A lower bound on the ⁵P energy of Zr³⁶⁺, starting from three moments of the distance between electrons

In Zr³⁶⁺, N = 4 electrons move around a fixed nucleus of charge Z = 40. In atomic units their nonrelativistic Hamiltonian is H = Σ h_i + Σ 1/r_ij, with h = −½∇² − Z/r and the second sum over the 6 pairs. We bound E, the lowest energy with total spin S = 2, orbital angular momentum L = 1 and even parity, in the continuum and not just in a basis set. H conserves those and the z components of S and L, so we fix them all. States and levels of H always mean those of this sector. Working is shown rounded, but the final bounds have been verified in interval arithmetic from the exact integrals. Bounds on E are rounded outwards, and the windows between them come from the printed numbers. Some other working uses unrounded values, so its last digits may not match, and a number printed as zero may only be small.

Shells and pairs
The levels of h are −Z²/2n², which is −800 for the K shell (1s) and −200 for the L shell (2s and 2p). Call everything orthogonal to them external, or X. There h ≥ −Z²/18 = −88.89. All the spins are parallel, so the K shell holds at most one electron. The lowest occupation of the shells is KL³, with a one-electron energy of −(7/8)Z² = −1400. Its only ⁵P term comes from the configuration 1s 2s 2p².

The mean of any function of r₁₂ in a pair state is a combination of the direct and exchange radial integrals F^k and G^k of its k-th Legendre component. For Z = 1 these are:
integral | r₁₂ | 1/r₁₂ | 1/r₁₂²
F⁰(1s,2s) | 1007/162 | 17/81 | 0.09007
G⁰(1s,2s) | −896/19683 | 16/729 | 512/10935
F⁰(1s,2p) | 2549/486 | 59/243 | 0.08833
G¹(1s,2p) | −896/2187 | 112/2187 | 256/3645
F⁰(2s,2p) | 2001/256 | 83/512 | 17/420
G¹(2s,2p) | −837/256 | 45/512 | 3/56
F⁰(2p,2p) | 1815/256 | 93/512 | 11/210
F²(2p,2p) | −165/256 | 45/512 | 2/21

They scale as 1/Z, Z and Z². Here are the pair states at Z = 40, with the mean number of pairs that the ⁵P term has in each.
pair | number | integrals | ⟨r₁₂⟩ | ⟨1/r₁₂⟩ | ⟨1/r₁₂²⟩
1s2s ³S | 1 | F⁰ − G⁰ | 0.1565 | 7.517 | 69.19
1s2p ³P° | 2 | F⁰ − (1/3)G¹ | 0.1345 | 9.029 | 103.9
2s2p ³P° | 2 | F⁰ − (1/3)G¹ | 0.2227 | 5.312 | 36.19
2p² ³P | 1 | F⁰ − (1/5)F² | 0.1805 | 6.562 | 53.33

The upper bound
Summed over the pairs, the repulsion is 7.517 + 2·9.029 + 2·5.312 + 6.562 = 42.76, so the hydrogenic state has the energy −1357.24. With Z − q in place of Z in its orbitals, it has −(7/8)(Z² − q²) + 1.069(Z − q). That is least at q = 0.611, and gives E ≤ −1357.56. Hydrogenic orbitals with the separate charges 40 for 1s, 39.3 for 2s and 38.6 for 2p, made orthogonal in order of n, give E ≤ −1357.82.

A first lower bound
Bazley's inequality says that 1/r₁₂ ≥ Π(Π r₁₂ Π)⁻¹Π for any projector Π on pair states. For each pair we may choose Π according to where the other electrons are, since that commutes with everything that acts on the pair. Take Π to project on the KL or LL pair states, whichever makes the number of K electrons 1, and Π = 0 if neither does. The resulting Hamiltonian conserves the occupation of the shells. With one K electron, each pair within the K and L shells keeps a repulsion of 1/⟨r₁₂⟩. All other pairs keep nothing.

In KL³ the repulsion kept is 6.388 + 2·7.433 + 2·4.491 + 5.541 = 35.78, which gives an energy of −1364.22. In KL²X, the K and L electrons must have spin 3/2. Of such terms, 1s 2s 2p ⁴P° keeps the least repulsion, 6.388 + 7.433 + 4.491 = 18.31. In the same way, each other occupation that occurs in the sector has a floor under its energy.
occupation | one-electron energy ≥ | lowest term | repulsion kept | floor
KL²X | −1288.89 | 1s 2s 2p ⁴P° | 18.31 | −1270.58
KLX² | −1177.78 | 1s 2s ³S | 6.39 | −1171.39
L³X | −688.89 | – | 0 | −688.89
L²X² | −577.78 | – | 0 | −577.78
Of the remaining occupations that symmetry doesn't rule out, KX³ has the lowest floor, −1066.67.
Every floor is higher, so E ≥ −1364.23.

Spending the spare energy
The other occupations have energy to spare, and we can trade it for more repulsion in the lowest one. Write V = 1/r₁₂, W = Π(Π r₁₂ Π)⁻¹Π and Q = 1 − Π. Bazley's inequality loses Δ = ΠVΠ − W. For any operator Y, expanding (1 − r₁₂Y)†V(1 − r₁₂Y) ≥ 0 gives V ≥ Y + Y† − Y†r₁₂Y. With Y = (1 − τ)W + τVΠ, that is V ≥ ΠVΠ − (1 − τ)²Δ + τ(QVΠ + ΠVQ). The last term takes the pair out of Π, and we remove it by completing a square with any κ > 0:
V ≥ ΠVΠ − (1 − τ)²Δ − τ²σ²/κ − κQ, where σ² = ΠV²Π − (ΠVΠ)².
The best τ is Δκ/(Δκ + σ²), which recovers τΔ. In return, a pair that is outside Π now attracts with strength κ. We use this only where the other electrons' shells are those of KL³ less a pair in Π, with its own κ and τ for KL and LL pairs, and keep Bazley's inequality elsewhere.

For example, 1s2p ³P° has Δ = 9.029 − 1/0.1345 = 1.60 and σ² = 103.9 − 9.029² = 22.3. For small κ a class of pairs recovers about κΔ²/σ². Q can be divided as well. Let a pair with both electrons external pay κ′ in place of κ. If σ′² is the share of σ² that comes from such states, then σ²/κ becomes (σ² − σ′²)/κ + σ′²/κ′. Finding σ′² takes further exact integrals, beyond the three moments. Summed over the pairs:
pairs | Δ | σ² | σ′² | Δ²/σ²
KL | 4.32 | 57.4 | 15.6 | 0.33
LL | 2.66 | 26.2 | 10.9 | 0.27

Each other occupation pays for every pair whose removal leaves the same shells as removing a pair from KL³. Its spare energy, the height of its floor above −1364.22, has to cover both that payment and the gain in the bound.
occupation | spare energy | payment
KL²X | 93.65 | κ_KL + 2κ_LL
KLX² | 192.8 | κ′_LL
L³X | 675.3 | 3κ_KL
L²X² | 786.4 | κ′_KL

The occupation with the least to spare for each payment is KL²X. A unit of its spare energy buys at first 0.33 from KL pairs or 0.27/2 = 0.14 from LL pairs, if κ′ = κ. We optimize the prices in several forms, to two digits, and note which occupation has the least left over.
form | κ_KL | κ_LL | κ′_KL | κ′_LL | least left over | gain
all equal | 29 | 29 | 29 | 29 | KL²X | 4.95
only KL pairs | 89 | 0 | 89 | 0 | KL²X | 3.76
only LL pairs | 0 | 45 | 0 | 45 | KL²X | 2.19
κ′ = κ in each class | 48 | 20 | 48 | 20 | KL²X | 5.17
all free | 50 | 19 | 780 | 180 | KL²X | 5.62

The proof
KL pairs: σ²/κ is 41.8/50 + 15.6/780 = 0.855, so take τ = 0.83 ≈ 4.32/(4.32 + 0.855). The loss is 0.17²·4.32 + 0.83²·0.855 = 0.714.
LL pairs: σ²/κ is 15.3/19 + 10.9/180 = 0.867, so take τ = 0.75 ≈ 2.66/(2.66 + 0.867). The loss is 0.25²·2.66 + 0.75²·0.867 = 0.654.
So KL³ keeps a repulsion of 42.76 − 1.37 = 41.39, for an energy of −1358.61. After paying, the lowest other floors are −1270.58 − 50 − 2·19 = −1358.58 for KL²X, −577.78 − 780 = −1357.78 for L²X² and −1171.39 − 180 = −1351.39 for KLX².

Result
−1358.61 ≤ E ≤ −1357.82. The window of 0.79 is 1.8% of the hydrogenic state's repulsion, where Bazley's inequality alone left 6.41.